What an optimal P, Q and G certificate looks like

Example 1: NO at 1.60 Å (doublet), in 6-31G

NO, with its nuclei 1.60 Å apart along z. We keep 11 electrons in 16 localized ROHF/6-31G orbitals of the doublet, and freeze 4 core electrons. Filled in Hartree–Fock: 1 = s(N), 2 = σ(N–O), 3 = πy(N–O), 4 = s(O), 5 = px(O). Half filled: 6 = px(N). Empty: 7 = σ*(N–O), 8 = πy*(N–O). Outer (empty, and beyond the valence shells): 9–12 = s, px, py, pz on N; 13–16 = s, px, py, pz on O.

H is the Hamiltonian in these orbitals, defined by its integrals rounded to doubles, and E₀ is its lowest doublet energy, in this finite basis and not the continuum. Energies are in millihartree, measured from the Hartree–Fock energy, rounded to −129.00053 hartree. Hartree–Fock means the solution that our iterations reach, which need not be the lowest. Bounds are proved, rounding errors included, and other numbers are only computed. The bounds are rounded outwards, and the windows between them come from the printed numbers. A solve can stop short of its optimum, usually by under 0.1 millihartree, so two solves of the same program can differ slightly.

A lower bound L comes from a semidefinite program that writes H − L as a sum of squares, plus terms that vanish at this electron number and spin. The P, Q and G conditions supply the squares O†O in which O is a sum of terms a_p a_q (P), of terms a†_p a†_q (Q), or of terms a†_p a_q and a constant (G). We take the state with S_z = S.

An upper bound comes from a trial state, for which we try two or more choices of orbitals and starting point, suggested by a rough solve of a larger program that also has squares of cubic operators, and keep the most promising. Apart from the bound, we compute the state's second-order perturbation correction, from a random sample of its terms if there are too many to sum.

A selected-CI trial state of about 1 million determinants in natural orbitals gives E₀ ≤ −331.1, and second-order perturbation theory would lower its energy by 0.02. P, Q and G give E₀ ≥ −398.9, so the window between the bounds is 67.8 wide.

Each condition splits into blocks by the spin of O. Orbitals are numbered as above, with their spins. Every term of G has its Hartree–Fock mean subtracted. A block's weight is the sum of its squared coefficients, its rank counts its orthogonal squares that weigh over 1 millihartree, and its slack is the mean of its squares in the trial state. The slacks add up to the window, apart from rounding.
block | rank | weight | slack
same-spin P | 86 | 11000 | 4.30
opposite-spin P | 96 | 13000 | 7.38
same-spin Q | 8 | 230 | 1.05
opposite-spin Q | 20 | 2400 | 9.62
spin-conserving G | 99 | 18000 | 37.84
spin-flip G | 68 | 3900 | 7.49

Let Z be a block's Gram matrix, so that its squares sum to Σ Z_AB A†B over its terms A and B. A term's weight is Z_AA. Completing the square on A splits off Z_AA O†O, with O = Σ_B (Z_AB/Z_AA) B. The bound is tight only if O nearly annihilates the ground state. If Hartree–Fock dominates that state, O is built mostly of terms that annihilate Hartree–Fock, and uses the other terms X to cancel what correlation leaves. If X is nearly orthogonal to the rest of those, its best coefficient is about −Σ_B c_B ⟨X†B⟩/⟨X†X⟩, where the c_B are the coefficients of the terms that annihilate Hartree–Fock. Below, means are in the trial state, in thousandths.

Same-spin P. Here are some of its heaviest terms.
term | orbitals | weight
a9↓ a1↓ | outer s(N) and s(N) | 310
a13↓ a4↓ | outer s(O) and s(O) | 310
a14↓ a5↓ | outer px(O) and px(O) | 290
a13↑ a4↑ | outer s(O) and s(O) | 280
a14↑ a5↑ | outer px(O) and px(O) | 270
a15↓ a3↓ | outer py(O) and πy(N–O) | 270
a10↑ a6↑ | outer px(N) and px(N) | 240
a15↑ a3↑ | outer py(O) and πy(N–O) | 230

Complete the square on a9↓ a1↓. Its largest terms are these.
term B | orbitals | coefficient | ⟨B†B⟩
a9↓ a1↓ | outer s(N) and s(N) | 1.00 | 0.78
a12↓ a1↓ | outer pz(N) and s(N) | −0.46 | 1.3
a10↓ a6↓ | outer px(N) and px(N) | 0.34 | 0.066
a12↓ a2↓ | outer pz(N) and σ(N–O) | 0.30 | 1.0
a11↓ a3↓ | outer py(N) and πy(N–O) | 0.30 | 0.38
With only the terms that annihilate Hartree–Fock, ⟨O†O⟩ would be 0.27. With all its terms it is 0.25.

Complete the square on a10↑ a6↑. The largest term of O that doesn't annihilate Hartree–Fock is X = a6↑ a5↑, for px(N) and px(O), with ⟨X†X⟩ = 953. The largest that do are these.
term B | orbitals | coefficient | ⟨B†B⟩ | ⟨X†B⟩
a10↑ a6↑ | outer px(N) and px(N) | 1.00 | 0.78 | 9
a9↑ a1↑ | outer s(N) and s(N) | 0.62 | 1.3 | 0
a10↑ a5↑ | outer px(N) and px(O) | 0.21 | 7.8 | 32
a11↑ a8↑ | outer py(N) and πy*(N–O) | 0.18 | 0.18 | 0
a9↑ a2↑ | outer s(N) and σ(N–O) | 0.17 | 3.7 | 0
a12↑ a1↑ | outer pz(N) and s(N) | −0.15 | 1.6 | 0
a12↑ a2↑ | outer pz(N) and σ(N–O) | 0.11 | 1.1 | 0
a11↑ a3↑ | outer py(N) and πy(N–O) | 0.10 | 0.48 | 0
These suggest −(1.00·9 + 0.21·32)/953 = −0.016 for the coefficient of X, and the certificate has −0.015.
With only the terms that annihilate Hartree–Fock, ⟨O†O⟩ would be 0.64. With all its terms it is 0.41.

Opposite-spin P. Here are some of its heaviest terms.
term | orbitals | weight
a16↑ a16↓ | outer pz(O) | 260
a11↑ a11↓ | outer py(N) | 260
a12↑ a12↓ | outer pz(N) | 250
a13↑ a13↓ | outer s(O) | 250
a9↑ a9↓ | outer s(N) | 250
a14↑ a14↓ | outer px(O) | 240
a15↑ a15↓ | outer py(O) | 230
a12↑ a1↓ | outer pz(N) and s(N) | 170

Complete the square on a16↑ a16↓. The largest term of O that doesn't annihilate Hartree–Fock is X = a5↑ a5↓, for px(O), with ⟨X†X⟩ = 911. The largest that do are these.
term B | orbitals | coefficient | ⟨B†B⟩ | ⟨X†B⟩
a16↑ a16↓ | outer pz(O) | 1.00 | 0.51 | −4
a13↑ a13↓ | outer s(O) | 0.21 | 0.79 | −12
a7↑ a7↓ | σ*(N–O) | 0.17 | 23.7 | −15
a14↑ a14↓ | outer px(O) | 0.16 | 2.3 | −43
a15↑ a15↓ | outer py(O) | 0.15 | 0.53 | −4
a4↑ a16↓ | s(O) and outer pz(O) | 0.08 | 2.7 | 0
a7↑ a16↓ | σ*(N–O) and outer pz(O) | −0.07 | 0.47 | 2
a16↑ a7↓ | outer pz(O) and σ*(N–O) | −0.07 | 0.38 | 2
These suggest −(−1.00·4 − 0.21·12 − 0.17·15 − 0.16·43 − 0.15·4 − 0.07·2 − 0.07·2)/911 = 0.018 for the coefficient of X, and the certificate has 0.040.
With only the terms that annihilate Hartree–Fock, ⟨O†O⟩ would be 2.5. With all its terms it is 0.89.

Complete the square on a14↑ a14↓. The largest term of O that doesn't annihilate Hartree–Fock is X = a5↑ a5↓, for px(O), with ⟨X†X⟩ = 911. The largest that do are these.
term B | orbitals | coefficient | ⟨B†B⟩ | ⟨X†B⟩
a14↑ a14↓ | outer px(O) | 1.00 | 2.3 | −43
a13↑ a13↓ | outer s(O) | 0.36 | 0.79 | −12
a16↑ a16↓ | outer pz(O) | 0.17 | 0.51 | −4
a15↑ a15↓ | outer py(O) | 0.16 | 0.53 | −4
a5↑ a14↓ | px(O) and outer px(O) | −0.11 | 4.2 | 11
a14↑ a6↓ | outer px(O) and px(N) | 0.07 | 1.8 | −28
a14↑ a5↓ | outer px(O) and px(O) | 0.07 | 4.8 | −3
a7↑ a7↓ | σ*(N–O) | 0.06 | 23.7 | −15
These suggest −(−1.00·43 − 0.36·12 − 0.17·4 − 0.16·4 − 0.11·11 − 0.07·28 − 0.07·3 − 0.06·15)/911 = 0.058 for the coefficient of X, and the certificate has 0.105.
With only the terms that annihilate Hartree–Fock, ⟨O†O⟩ would be 6.0. With all its terms it is 2.0.

Same-spin Q. Here are some of its heaviest terms.
term | orbitals | weight
a†7↑ a†2↑ | σ*(N–O) and σ(N–O) | 57
a†6↑ a†5↑ | px(N) and px(O) | 29
a†7↓ a†2↓ | σ*(N–O) and σ(N–O) | 14
a†8↑ a†5↑ | πy*(N–O) and px(O) | 14
a†6↑ a†3↑ | px(N) and πy(N–O) | 13

Complete the square on a†7↑ a†2↑. The largest term of O that doesn't annihilate Hartree–Fock is X = a†12↑ a†7↑, for outer pz(N) and σ*(N–O), with ⟨X†X⟩ = 908. The largest that do are these.
term B | orbitals | coefficient | ⟨B†B⟩ | ⟨X†B⟩
a†7↑ a†2↑ | σ*(N–O) and σ(N–O) | 1.00 | 8.0 | −13
a†4↑ a†2↑ | s(O) and σ(N–O) | −0.29 | 0.67 | −1
a†13↑ a†4↑ | outer s(O) and s(O) | 0.27 | 6.2 | 0
a†9↑ a†1↑ | outer s(N) and s(N) | −0.12 | 19.4 | 0
a†7↑ a†4↑ | σ*(N–O) and s(O) | 0.12 | 5.4 | 4
a†2↑ a†1↑ | σ(N–O) and s(N) | −0.11 | 1.1 | 6
These suggest −(−1.00·13 + 0.29·1 + 0.12·4 − 0.11·6)/908 = 0.014 for the coefficient of X, and the certificate has 0.018.
With only the terms that annihilate Hartree–Fock, ⟨O†O⟩ would be 6.6. With all its terms it is 6.2.

Opposite-spin Q. Here are some of its heaviest terms.
term | orbitals | weight
a†4↑ a†4↓ | s(O) | 480
a†1↑ a†1↓ | s(N) | 470
a†5↑ a†5↓ | px(O) | 130
a†3↑ a†3↓ | πy(N–O) | 110
a†4↑ a†5↓ | s(O) and px(O) | 77
a†2↑ a†2↓ | σ(N–O) | 77
a†4↑ a†3↓ | s(O) and πy(N–O) | 74
a†5↑ a†4↓ | px(O) and s(O) | 63

Complete the square on a†4↑ a†4↓. The largest term of O that doesn't annihilate Hartree–Fock is X = a†7↑ a†7↓, for σ*(N–O), with ⟨X†X⟩ = 831. The largest that do are these.
term B | orbitals | coefficient | ⟨B†B⟩ | ⟨X†B⟩
a†4↑ a†4↓ | s(O) | 1.00 | 2.8 | −21
a†5↑ a†5↓ | px(O) | 0.28 | 4.3 | −15
a†3↑ a†3↓ | πy(N–O) | 0.24 | 67.8 | −14
a†2↑ a†2↓ | σ(N–O) | 0.14 | 19.0 | −102
a†7↑ a†2↓ | σ*(N–O) and σ(N–O) | −0.13 | 66.4 | 193
a†2↑ a†7↓ | σ(N–O) and σ*(N–O) | −0.12 | 49.3 | 145
a†3↑ a†8↓ | πy(N–O) and πy*(N–O) | −0.11 | 140.1 | −4
a†8↑ a†3↓ | πy*(N–O) and πy(N–O) | −0.11 | 55.3 | −5
These suggest −(−1.00·21 − 0.28·15 − 0.24·14 − 0.14·102 − 0.13·193 − 0.12·145 + 0.11·4 + 0.11·5)/831 = 0.101 for the coefficient of X, and the certificate has 0.136.
With only the terms that annihilate Hartree–Fock, ⟨O†O⟩ would be 14.6. With all its terms it is 4.1.

Spin-conserving G. Here are some of its heaviest terms.
term | orbitals | weight
a†4↓ a13↓ | outer s(O) → s(O) | 430
a†4↑ a13↑ | outer s(O) → s(O) | 390
a†1↓ a9↓ | outer s(N) → s(N) | 370
a†5↓ a14↓ | outer px(O) → px(O) | 330
a†5↑ a14↑ | outer px(O) → px(O) | 320
a†3↓ a15↓ | outer py(O) → πy(N–O) | 300
a†6↑ a10↑ | outer px(N) → px(N) | 280
a†2↑ a7↑ | σ*(N–O) → σ(N–O) | 270

Complete the square on a†4↓ a13↓. The largest term of O that doesn't annihilate Hartree–Fock is X = a†14↑ a5↑, for px(O) → outer px(O), with ⟨X†X⟩ = 987. The largest that do are these.
term B | orbitals | coefficient | ⟨B†B⟩ | ⟨X†B⟩
a†4↓ a13↓ | outer s(O) → s(O) | 1.00 | 3.4 | −27
a†4↑ a13↑ | outer s(O) → s(O) | 0.79 | 3.5 | −14
a†5↓ a14↓ | outer px(O) → px(O) | 0.56 | 6.1 | −43
a†3↓ a15↓ | outer py(O) → πy(N–O) | 0.53 | 4.9 | −25
a†5↑ a14↑ | outer px(O) → px(O) | 0.42 | 7.3 | 0
a†3↑ a15↑ | outer py(O) → πy(N–O) | 0.38 | 4.0 | −15
These suggest −(−1.00·27 − 0.79·14 − 0.56·43 − 0.53·25 − 0.38·15)/987 = 0.082 for the coefficient of X, and the certificate has 0.140.
With only the terms that annihilate Hartree–Fock, ⟨O†O⟩ would be 106. With all its terms it is 4.1.

Complete the square on a†5↑ a14↑. The largest term of O that doesn't annihilate Hartree–Fock is X = a†14↓ a5↓, for px(O) → outer px(O), with ⟨X†X⟩ = 917. The largest that do are these.
term B | orbitals | coefficient | ⟨B†B⟩ | ⟨X†B⟩
a†5↑ a14↑ | outer px(O) → px(O) | 1.00 | 7.3 | −43
a†5↓ a14↓ | outer px(O) → px(O) | 0.85 | 6.1 | 0
a†4↑ a13↑ | outer s(O) → s(O) | 0.70 | 3.5 | −24
a†4↓ a13↓ | outer s(O) → s(O) | 0.56 | 3.4 | −12
a†3↑ a15↑ | outer py(O) → πy(N–O) | 0.53 | 4.0 | −17
These suggest −(−1.00·43 − 0.70·24 − 0.56·12 − 0.53·17)/917 = 0.082 for the coefficient of X, and the certificate has 0.151.
With only the terms that annihilate Hartree–Fock, ⟨O†O⟩ would be 152. With all its terms it is 5.0.

Spin-flip G. Here are some of its heaviest terms.
term | orbitals | weight
a†1↑ a1↓ | s(N) | 180
a†4↑ a4↓ | s(O) | 140
a†4↓ a4↑ | s(O) | 110
a†1↓ a1↑ | s(N) | 82
a†4↓ a13↑ | outer s(O) → s(O) | 77
a†1↓ a12↑ | outer pz(N) → s(N) | 76
a†2↓ a7↑ | σ*(N–O) → σ(N–O) | 68
a†4↑ a13↓ | outer s(O) → s(O) | 60

Complete the square on a†1↑ a1↓. The largest term of O that doesn't annihilate Hartree–Fock is X = a†7↑ a1↓, for s(N) → σ*(N–O), with ⟨X†X⟩ = 891. The largest that do are these.
term B | orbitals | coefficient | ⟨B†B⟩ | ⟨X†B⟩
a†1↑ a1↓ | s(N) | 1.00 | 15.5 | −81
a†2↑ a1↓ | s(N) → σ(N–O) | 0.34 | 69.6 | 126
a†9↑ a9↓ | outer s(N) | 0.22 | 4.9 | 0
a†1↑ a7↓ | σ*(N–O) → s(N) | 0.13 | 4.2 | 37
a†1↑ a4↓ | s(O) → s(N) | −0.13 | 22.4 | −2
a†13↑ a13↓ | outer s(O) | −0.12 | 3.7 | 0
These suggest −(−1.00·81 + 0.34·126 + 0.13·37 + 0.13·2)/891 = 0.037 for the coefficient of X, and the certificate has 0.049.
With only the terms that annihilate Hartree–Fock, ⟨O†O⟩ would be 6.2. With all its terms it is 3.6.

Complete the square on a†2↓ a7↑. The largest term of O that doesn't annihilate Hartree–Fock is X = a†7↓ a2↑, for σ(N–O) → σ*(N–O), with ⟨X†X⟩ = 848. The largest that do are these.
term B | orbitals | coefficient | ⟨B†B⟩ | ⟨X†B⟩
a†2↓ a7↑ | σ*(N–O) → σ(N–O) | 1.00 | 26.2 | 102
a†7↓ a16↑ | outer pz(O) → σ*(N–O) | 0.38 | 2.9 | 17
a†4↓ a13↑ | outer s(O) → s(O) | 0.25 | 1.3 | 9
a†2↓ a12↑ | outer pz(N) → σ(N–O) | −0.25 | 0.63 | −9
a†5↓ a14↑ | outer px(O) → px(O) | 0.25 | 4.2 | 6
These suggest −(1.00·102 + 0.38·17 + 0.25·9 + 0.25·9 + 0.25·6)/848 = −0.135 for the coefficient of X, and the certificate has −0.229.
With only the terms that annihilate Hartree–Fock, ⟨O†O⟩ would be 54.4. With all its terms it is 7.1.

Example 2: NF at 2.65 Å (triplet), in 6-31G

The definitions and methods carry over from above, with every symbol now referring to this example.

NF, with its nuclei 2.65 Å apart along z. We keep 12 electrons in 16 localized ROHF/6-31G orbitals of the triplet, and freeze 4 core electrons. Filled in Hartree–Fock: 1 = s(N), 2 = σ(N–F), 3 = s(F), 4 = px(F), 5 = py(F). Half filled: 6 = px(N), 7 = py(N). Empty: 8 = σ*(N–F). Outer (empty, and beyond the valence shells): 9–12 = s, px, py, pz on N; 13–16 = s, px, py, pz on F.

H is the Hamiltonian in these orbitals, defined by its integrals rounded to doubles, and E₀ is its lowest triplet energy, in this finite basis and not the continuum. Energies are in millihartree, measured from the Hartree–Fock energy, rounded to −153.51866 hartree.

A selected-CI trial state of about 200,000 determinants in atom-centred orbitals gives E₀ ≤ −349.3, and second-order perturbation theory would lower its energy by 0.01. P, Q and G give E₀ ≥ −384.6, so the window between the bounds is 35.3 wide.

block | rank | weight | slack
same-spin P | 83 | 13000 | 4.49
opposite-spin P | 89 | 12000 | 4.16
same-spin Q | 10 | 300 | 0.74
opposite-spin Q | 22 | 2000 | 3.97
spin-conserving G | 90 | 21000 | 17.53
spin-flip G | 74 | 5100 | 4.32

Same-spin P. Here are some of its heaviest terms.
term | orbitals | weight
a15↓ a5↓ | outer py(F) and py(F) | 460
a13↑ a3↑ | outer s(F) and s(F) | 430
a15↑ a5↑ | outer py(F) and py(F) | 400
a13↓ a3↓ | outer s(F) and s(F) | 400
a16↓ a2↓ | outer pz(F) and σ(N–F) | 340
a9↓ a1↓ | outer s(N) and s(N) | 310
a11↑ a7↑ | outer py(N) and py(N) | 300
a10↓ a1↓ | outer px(N) and s(N) | 280

Complete the square on a15↓ a5↓. The largest term of O that doesn't annihilate Hartree–Fock is X = a3↓ a2↓, for s(F) and σ(N–F), with ⟨X†X⟩ = 625. The largest that do are these.
term B | orbitals | coefficient | ⟨B†B⟩ | ⟨X†B⟩
a15↓ a5↓ | outer py(F) and py(F) | 1.00 | 0.53 | 0
a13↓ a3↓ | outer s(F) and s(F) | 0.67 | 1.2 | 6
a14↓ a4↓ | outer px(F) and px(F) | 0.26 | 0.53 | 0
a16↓ a2↓ | outer pz(F) and σ(N–F) | −0.24 | 0.38 | −2
a16↓ a8↓ | outer pz(F) and σ*(N–F) | 0.14 | 0.11 | 0
a13↓ a2↓ | outer s(F) and σ(N–F) | 0.05 | 2.3 | −11
These suggest −(0.67·6 + 0.24·2 − 0.05·11)/625 = −0.006 for the coefficient of X, and the certificate has −0.006.
With only the terms that annihilate Hartree–Fock, ⟨O†O⟩ would be 0.38. With all its terms it is 0.35.

Complete the square on a13↑ a3↑. The largest term of O that doesn't annihilate Hartree–Fock is X = a3↑ a2↑, for s(F) and σ(N–F), with ⟨X†X⟩ = 534. The largest that do are these.
term B | orbitals | coefficient | ⟨B†B⟩ | ⟨X†B⟩
a13↑ a3↑ | outer s(F) and s(F) | 1.00 | 1.1 | 8
a14↑ a4↑ | outer px(F) and px(F) | 0.65 | 0.43 | 0
a15↑ a5↑ | outer py(F) and py(F) | 0.65 | 0.43 | 0
a16↑ a2↑ | outer pz(F) and σ(N–F) | −0.46 | 0.55 | −1
a16↑ a8↑ | outer pz(F) and σ*(N–F) | 0.29 | 1.7 | 1
a16↑ a12↑ | outer pz(F) and outer pz(N) | 0.06 | 0.011 | 0
These suggest −(1.00·8 + 0.46·1 + 0.29·1)/534 = −0.016 for the coefficient of X, and the certificate has −0.009.
With only the terms that annihilate Hartree–Fock, ⟨O†O⟩ would be 0.29. With all its terms it is 0.26.

Opposite-spin P. Here are some of its heaviest terms.
term | orbitals | weight
a13↑ a13↓ | outer s(F) | 300
a16↑ a16↓ | outer pz(F) | 270
a14↑ a14↓ | outer px(F) | 250
a15↑ a5↓ | outer py(F) and py(F) | 240
a3↑ a13↓ | s(F) and outer s(F) | 210
a16↑ a2↓ | outer pz(F) and σ(N–F) | 200
a5↑ a15↓ | py(F) and outer py(F) | 200
a7↑ a11↓ | py(N) and outer py(N) | 200

Complete the square on a13↑ a13↓. The largest term of O that doesn't annihilate Hartree–Fock is X = a4↑ a4↓, for px(F), with ⟨X†X⟩ = 988. The largest that do are these.
term B | orbitals | coefficient | ⟨B†B⟩ | ⟨X†B⟩
a13↑ a13↓ | outer s(F) | 1.00 | 0.92 | −15
a16↑ a16↓ | outer pz(F) | 0.38 | 0.16 | −5
a14↑ a14↓ | outer px(F) | 0.34 | 2.5 | −48
a15↑ a15↓ | outer py(F) | 0.34 | 2.5 | −5
a16↑ a13↓ | outer pz(F) and outer s(F) | 0.05 | 0.34 | 0
a13↑ a16↓ | outer s(F) and outer pz(F) | 0.05 | 0.66 | 0
These suggest −(−1.00·15 − 0.38·5 − 0.34·48 − 0.34·5)/988 = 0.035 for the coefficient of X, and the certificate has 0.060.
With only the terms that annihilate Hartree–Fock, ⟨O†O⟩ would be 4.2. With all its terms it is 1.3.

Complete the square on a7↑ a11↓. The largest term of O that doesn't annihilate Hartree–Fock is X = a1↑ a1↓, for s(N), with ⟨X†X⟩ = 982. The largest that do are these.
term B | orbitals | coefficient | ⟨B†B⟩ | ⟨X†B⟩
a7↑ a11↓ | py(N) and outer py(N) | 1.00 | 0.16 | 2
a1↑ a9↓ | s(N) and outer s(N) | 0.55 | 8.0 | 60
a9↑ a1↓ | outer s(N) and s(N) | −0.41 | 2.0 | 12
a9↑ a9↓ | outer s(N) | −0.31 | 0.81 | −28
a11↑ a11↓ | outer py(N) | −0.25 | 0.12 | −11
These suggest −(1.00·2 + 0.55·60 − 0.41·12 + 0.31·28 + 0.25·11)/982 = −0.042 for the coefficient of X, and the certificate has −0.049.
With only the terms that annihilate Hartree–Fock, ⟨O†O⟩ would be 2.1. With all its terms it is 0.22.

Same-spin Q. Here are some of its heaviest terms.
term | orbitals | weight
a†5↑ a†4↑ | py(F) and px(F) | 51
a†7↑ a†6↑ | py(N) and px(N) | 45
a†8↑ a†6↑ | σ*(N–F) and px(N) | 38
a†5↑ a†2↑ | py(F) and σ(N–F) | 34
a†8↑ a†5↑ | σ*(N–F) and py(F) | 10
a†8↑ a†2↑ | σ*(N–F) and σ(N–F) | 10
a†7↑ a†2↑ | py(N) and σ(N–F) | 10

Complete the square on a†7↑ a†6↑. The largest term of O that doesn't annihilate Hartree–Fock is X = a†11↑ a†10↑, for outer py(N) and outer px(N), with ⟨X†X⟩ = 985. The largest that do are these.
term B | orbitals | coefficient | ⟨B†B⟩ | ⟨X†B⟩
a†7↑ a†6↑ | py(N) and px(N) | 1.00 | 2.4 | −29
a†10↑ a†7↑ | outer px(N) and py(N) | −0.05 | 80.2 | 53
a†11↑ a†6↑ | outer py(N) and px(N) | 0.05 | 80.2 | −53
These suggest −(−1.00·29 − 0.05·53 − 0.05·53)/985 = 0.035 for the coefficient of X, and the certificate has 0.042.
With only the terms that annihilate Hartree–Fock, ⟨O†O⟩ would be 2.2. With all its terms it is 1.1.

Opposite-spin Q. Here are some of its heaviest terms.
term | orbitals | weight
a†1↑ a†1↓ | s(N) | 380
a†3↑ a†3↓ | s(F) | 310
a†5↑ a†5↓ | py(F) | 170
a†2↑ a†2↓ | σ(N–F) | 84
a†5↑ a†4↓ | py(F) and px(F) | 72
a†5↑ a†2↓ | py(F) and σ(N–F) | 55
a†2↑ a†5↓ | σ(N–F) and py(F) | 44
a†8↑ a†2↓ | σ*(N–F) and σ(N–F) | 40

Complete the square on a†1↑ a†1↓. The largest term of O that doesn't annihilate Hartree–Fock is X = a†8↑ a†8↓, for σ*(N–F), with ⟨X†X⟩ = 392. The largest that do are these.
term B | orbitals | coefficient | ⟨B†B⟩ | ⟨X†B⟩
a†1↑ a†1↓ | s(N) | 1.00 | 2.7 | −10
a†6↑ a†6↓ | px(N) | 0.31 | 8.2 | 0
a†7↑ a†7↓ | py(N) | 0.31 | 8.2 | 0
a†2↑ a†8↓ | σ(N–F) and σ*(N–F) | 0.13 | 251.0 | −306
a†8↑ a†2↓ | σ*(N–F) and σ(N–F) | 0.13 | 10.6 | 32
a†2↑ a†2↓ | σ(N–F) | 0.09 | 217.6 | −280
These suggest −(−1.00·10 − 0.13·306 + 0.13·32 − 0.09·280)/392 = 0.181 for the coefficient of X, and the certificate has 0.209.
With only the terms that annihilate Hartree–Fock, ⟨O†O⟩ would be 16.0. With all its terms it is 2.2.

Spin-conserving G. Here are some of its heaviest terms.
term | orbitals | weight
a†3↑ a13↑ | outer s(F) → s(F) | 760
a†3↓ a13↓ | outer s(F) → s(F) | 680
a†5↓ a15↓ | outer py(F) → py(F) | 530
a†1↓ a9↓ | outer s(N) → s(N) | 460
a†5↑ a15↑ | outer py(F) → py(F) | 450
a†2↓ a16↓ | outer pz(F) → σ(N–F) | 380
a†1↓ a12↓ | outer pz(N) → s(N) | 340
a†1↑ a9↑ | outer s(N) → s(N) | 330

Complete the square on a†3↑ a13↑. The largest term of O that doesn't annihilate Hartree–Fock is X = a†15↓ a5↓, for py(F) → outer py(F), with ⟨X†X⟩ = 992. The largest that do are these.
term B | orbitals | coefficient | ⟨B†B⟩ | ⟨X†B⟩
a†3↑ a13↑ | outer s(F) → s(F) | 1.00 | 3.2 | −28
a†3↓ a13↓ | outer s(F) → s(F) | 0.70 | 3.1 | −14
a†5↑ a15↑ | outer py(F) → py(F) | 0.38 | 6.5 | −48
a†4↑ a14↑ | outer px(F) → px(F) | 0.38 | 6.5 | −34
a†2↑ a16↑ | outer pz(F) → σ(N–F) | −0.29 | 3.2 | 8
a†4↓ a14↓ | outer px(F) → px(F) | 0.28 | 6.5 | −26
a†5↓ a15↓ | outer py(F) → py(F) | 0.28 | 6.5 | 0
a†2↓ a16↓ | outer pz(F) → σ(N–F) | −0.23 | 7.8 | 17
These suggest −(−1.00·28 − 0.70·14 − 0.38·48 − 0.38·34 − 0.29·8 − 0.28·26 − 0.23·17)/992 = 0.083 for the coefficient of X, and the certificate has 0.099.
With only the terms that annihilate Hartree–Fock, ⟨O†O⟩ would be 44.8. With all its terms it is 1.2.

Complete the square on a†2↓ a16↓. The largest term of O that doesn't annihilate Hartree–Fock is X = a†15↑ a5↑, for py(F) → outer py(F), with ⟨X†X⟩ = 992. The largest that do are these.
term B | orbitals | coefficient | ⟨B†B⟩ | ⟨X†B⟩
a†2↓ a16↓ | outer pz(F) → σ(N–F) | 1.00 | 7.8 | 22
a†3↓ a13↓ | outer s(F) → s(F) | −0.75 | 3.1 | −28
a†2↑ a16↑ | outer pz(F) → σ(N–F) | 0.69 | 3.2 | 6
a†4↓ a14↓ | outer px(F) → px(F) | −0.63 | 6.5 | −34
a†5↓ a15↓ | outer py(F) → py(F) | −0.63 | 6.5 | −48
a†8↓ a16↓ | outer pz(F) → σ*(N–F) | −0.58 | 8.1 | −11
a†5↑ a15↑ | outer py(F) → py(F) | −0.47 | 6.5 | 0
a†4↑ a14↑ | outer px(F) → px(F) | −0.47 | 6.5 | −26
These suggest −(1.00·22 + 0.75·28 + 0.69·6 + 0.63·34 + 0.63·48 + 0.58·11 + 0.47·26)/992 = −0.118 for the coefficient of X, and the certificate has −0.160.
With only the terms that annihilate Hartree–Fock, ⟨O†O⟩ would be 101. With all its terms it is 5.8.

Spin-flip G. Here are some of its heaviest terms.
term | orbitals | weight
a†1↑ a1↓ | s(N) | 290
a†3↑ a13↓ | outer s(F) → s(F) | 180
a†3↓ a13↑ | outer s(F) → s(F) | 170
a†13↓ a13↑ | outer s(F) | 150
a†1↓ a12↑ | outer pz(N) → s(N) | 150
a†1↓ a9↑ | outer s(N) → s(N) | 150
a†1↓ a11↑ | outer py(N) → s(N) | 140
a†3↑ a3↓ | s(F) | 130

Complete the square on a†1↑ a1↓. The largest term of O that doesn't annihilate Hartree–Fock is X = a†8↑ a1↓, for s(N) → σ*(N–F), with ⟨X†X⟩ = 391. The largest that do are these.
term B | orbitals | coefficient | ⟨B†B⟩ | ⟨X†B⟩
a†1↑ a1↓ | s(N) | 1.00 | 2.8 | 4
a†9↑ a9↓ | outer s(N) | 0.33 | 8.3 | 0
a†3↑ a3↓ | s(F) | −0.20 | 5.1 | 0
a†13↑ a13↓ | outer s(F) | −0.16 | 3.3 | 0
a†6↑ a10↓ | outer px(N) → px(N) | −0.13 | 0.81 | −1
These suggest −(1.00·4 + 0.13·1)/391 = −0.011 for the coefficient of X, and the certificate has 0.031.
With only the terms that annihilate Hartree–Fock, ⟨O†O⟩ would be 1.8. With all its terms it is 1.4.

Complete the square on a†1↓ a11↑. The largest term of O that doesn't annihilate Hartree–Fock is X = a†9↓ a7↑, for py(N) → outer s(N), with ⟨X†X⟩ = 910. The largest that do are these.
term B | orbitals | coefficient | ⟨B†B⟩ | ⟨X†B⟩
a†1↓ a11↑ | outer py(N) → s(N) | 1.00 | 1.6 | 30
a†9↓ a11↑ | outer py(N) → outer s(N) | 0.14 | 6.9 | 54
a†8↓ a11↑ | outer py(N) → σ*(N–F) | 0.08 | 5.9 | 1
a†7↓ a9↑ | outer s(N) → py(N) | −0.07 | 4.0 | 0
a†1↓ a15↑ | outer py(F) → s(N) | −0.04 | 0.11 | 0
These suggest −(1.00·30 + 0.14·54 + 0.08·1)/910 = −0.041 for the coefficient of X, and the certificate has −0.046.
With only the terms that annihilate Hartree–Fock, ⟨O†O⟩ would be 2.2. With all its terms it is 0.33.